48 electrons in a three-dimensional parabolic dot

N = 48 electrons have H = Σ½(pᵢ² + rᵢ²) + ΣV(rᵢⱼ) on ℝ³, in oscillator units, with V = 0.5/r for each of 1128 pair distances r. This is Hooke's atom with ω = 4 in atomic units. E is the ground-state energy.

Bounds are rounded outwards (lower ones down, upper ones up), and the constants in the Onsager bound in the safe direction. Gaps come from the printed numbers.

Filling shells gives 2 × 1.5 + 6 × 2.5 + 12 × 3.5 + 20 × 4.5 + 8 × 5.5 = 194 for V = 0, of which 192.5 is internal. Keeping fractions x of the internal kinetic energy and y of the trap leaves 192.5√(xy).

Tangent: convexity in r² gives 1/r ≥ 3/(2 × 3.5) − r²/(2 × 3.5³). Over 1128 pairs that uses 48 × 0.5/3.5³ = 0.55977 of the trap, so E ≥ 1.5 + 192.5√0.44023 + 846/3.5, at least 370.93.

Pairs: give them 0.1 of the kinetic energy and 0.6 of the trap, as 0.2p²/48 + 0.6r²/96 + 0.5/r each. Its levels are certified to be at least 0.2282 if even and 0.2289 if odd, and the Young diagram [2²⁴] allows the most even pairs, (1128 − 528)/2 = 300. So E ≥ 1.5 + 192.5√(0.9 × 0.4) + 300 × 0.2282 + 828 × 0.2289 ≥ 374.98. Giving them everything, as Hall and Post do, yields 345.07.

Onsager: centre a countercharge 48 on the centre of mass, ρ = 0, filling a ball of radius 3.4. Its potential is at least 72(1 − ρ²/34.68)/3.4, and its self-energy is 1382.4/3.4. Spreading each electron in a ball of radius 3.4/∛48 costs at most 0.9∛48/3.4. As field energy is positive, ΣV + 0.61063 × ½Σρᵢ² ≥ 0.5 × (609.882 − 46.177) up to rounding, so E ≥ 1.5 + 192.5√0.38937 + 281.852, at least 403.47.

From above, average the C(30, 8) determinants of least quanta at internal frequency Ω. By relative quanta q, with 1/r in units of √(Ω/2π):
q | pairs | ⟨1/r⟩ | product
0 | 61983/928 | 2 | 133.584
1 | 19143/58 | 4/3 | 440.069
2 | 28977/232 | 7/6 | 145.718
3 | 9645/29 | 1 | 332.586
4 | 38205/464 | 11/12 | 75.477
5 | 8589/58 | 5/6 | 123.405
6 | 5313/232 | 25/32 | 17.891
7 | 567/29 | 35/48 | 14.256
8 | 735/928 | 133/192 | 0.549
The sum is 1283.535, so the energy is 1.5 + 96.25(Ω + 1/Ω) + 256.028√Ω, and Ω = 0.61 gives E ≤ 417.97.

Relative to the shift 417.97 − 194, the gaps are 21% for the tangent, 19% for pairs and 6.5% for Onsager, so 403.47 ≤ E ≤ 417.97.

For other N:
N | free | tangent point | tangent bound | radius | Onsager | Ω | upper
24 | 78 | 3 | 127.51 | 2.9 | 134.66 | 0.69 | 140.76
47 | 188.5 | 3.5 | 358.85 | 3.4 | 389.99 | 0.61 | 404.12
49 | 199.5 | 3.55 | 383.12 | 3.4 | 417.06 | 0.61 | 431.97
96 | 484 | 4.15 | 1102.10 | 4.05 | 1230.80 | 0.52 | 1264.67